Testing six moments of three qubits

X, Y, Z are Pauli matrices. Does any state have these means?
  (a) ⟨X₃⟩ = 0.9, ⟨Z₂⟩ = −0.3, ⟨X₁Z₃⟩ = −0.1, ⟨X₂Z₃⟩ = 0, ⟨Y₂Y₃⟩ = 0.3, ⟨Z₂X₃⟩ = −0.3
  (b) ⟨X₃⟩ = 0.5, ⟨Z₂⟩ = 0.3, ⟨X₁Z₃⟩ = −0.5, ⟨X₂Z₃⟩ = 0.7, ⟨Y₂Y₃⟩ = 0.5, ⟨Z₂X₃⟩ = 0.7
  (c) ⟨X₃⟩ = 0.4, ⟨Z₂⟩ = 0.3, ⟨X₁Z₃⟩ = −0.1, ⟨X₂Z₃⟩ = −0.5, ⟨Y₂Y₃⟩ = −0.3, ⟨Z₂X₃⟩ = −0.5
  (d) ⟨X₃⟩ = 0.2, ⟨Z₂⟩ = 0.2, ⟨X₁Z₃⟩ = −0.1, ⟨X₂Z₃⟩ = −0.4, ⟨Y₂Y₃⟩ = 0.9, ⟨Z₂X₃⟩ = −0.7

(a) For A = x₁ + x₂·Z₂ + x₃·X₃ + x₄·iY₂Z₃ + x₅·iX₁Y₃ with real x, every state has ⟨A†A⟩ = xᵀMx ≥ 0. Here Mᵢⱼ is the real part of ⟨Oᵢ†Oⱼ⟩, for the operators O in A:
  M₁₁ = 1; M₁₂ = ⟨Z₂⟩; M₁₃ = ⟨X₃⟩; M₁₄ = 0; M₁₅ = 0
  M₂₂ = 1; M₂₃ = ⟨Z₂X₃⟩; M₂₄ = ⟨X₂Z₃⟩; M₂₅ = 0
  M₃₃ = 1; M₃₄ = ⟨Y₂Y₃⟩; M₃₅ = −⟨X₁Z₃⟩
  M₄₄ = 1; M₄₅ = 0
  M₅₅ = 1
With the given numbers, M = [[1, −0.3, 0.9, 0, 0], [−0.3, 1, −0.3, 0, 0], [0.9, −0.3, 1, 0.3, 0.1], [0, 0, 0.3, 1, 0], [0, 0, 0.1, 0, 1]]. No principal 2 × 2 minor is negative. Completing squares,
  10xᵀMx = (1/10)(3x₃ + 10x₄)² + (1/10)(x₃ + 10x₅)² + (3x₁ − x₂ + 3x₃)² + x₁² + 9x₂².

No square has a negative coefficient, which proves nothing by itself. But the means are those of |↑↑↑⟩ + |↑↑↓⟩ + 2|↑↓↑⟩ + 2|↑↓↓⟩ − |↓↑↑⟩ − 2|↓↑↓⟩ − 2|↓↓↑⟩ − |↓↓↓⟩ (with Z = 1 on ↑), of squared norm 20.

(b) With the given numbers, M = [[1, 0.3, 0.5, 0, 0], [0.3, 1, 0.7, 0.7, 0], [0.5, 0.7, 1, 0.5, 0.5], [0, 0.7, 0.5, 1, 0], [0, 0, 0.5, 0, 1]]. Completing squares,
  10xᵀMx = (5/2)(x₃ + 2x₅)² + (1/10)(10x₁ + 3x₂ + 5x₃)² + (1/20)(11x₂ + 10x₃ + 10x₄)² + (1/20)(3x₂ + 10x₄)² + (13/5)x₂².

The means pass, and are those of 2|↑↑↑⟩ + 2|↑↑↓⟩ + 2|↑↓↑⟩ − |↑↓↓⟩ + |↓↑↑⟩ + 2|↓↑↓⟩ − |↓↓↑⟩ − |↓↓↓⟩, of squared norm 20.

(c) With the given numbers, M = [[1, 0.3, 0.4, 0, 0], [0.3, 1, −0.5, −0.5, 0], [0.4, −0.5, 1, −0.3, 0.1], [0, −0.5, −0.3, 1, 0], [0, 0, 0.1, 0, 1]]. Completing squares,
  10xᵀMx = (1/10)(x₃ + 10x₅)² + (1/10)(10x₁ + 3x₂ + 4x₃)² + (1/10)(−5x₂ − 3x₃ + 10x₄)² + (11/60)(6x₂ − 7x₃)² − (19/12)x₃².

The squared forms are independent, so a negative coefficient makes xᵀMx negative for some x, and no state has these means. For example, A = 1 − 2Z₂ − 2X₃ − 2iY₂Z₃ demands 13 − 4⟨Z₂⟩ − 4⟨X₃⟩ + 8⟨Z₂X₃⟩ + 8⟨X₂Z₃⟩ + 8⟨Y₂Y₃⟩ ≥ 0, but 13 − 4·0.3 − 4·0.4 + 8·(−0.5) + 8·(−0.5) + 8·(−0.3) = −0.2.

(d) With the given numbers, M = [[1, 0.2, 0.2, 0, 0], [0.2, 1, −0.7, −0.4, 0], [0.2, −0.7, 1, 0.9, 0.1], [0, −0.4, 0.9, 1, 0], [0, 0, 0.1, 0, 1]]. Completing squares,
  10xᵀMx = (1/10)(x₃ + 10x₅)² + (2/5)(5x₁ + x₂ + x₃)² + (1/10)(−4x₂ + 9x₃ + 10x₄)² + (1/35)(−19x₂ + 7x₃)² − (81/35)x₂².

No state has these means: A = 1 − 2Z₂ − 4X₃ + 3iY₂Z₃ demands 30 − 4⟨Z₂⟩ − 8⟨X₃⟩ + 16⟨Z₂X₃⟩ − 12⟨X₂Z₃⟩ − 24⟨Y₂Y₃⟩ ≥ 0, but 30 − 4·0.2 − 8·0.2 + 16·(−0.7) − 12·(−0.4) − 24·0.9 = −0.4.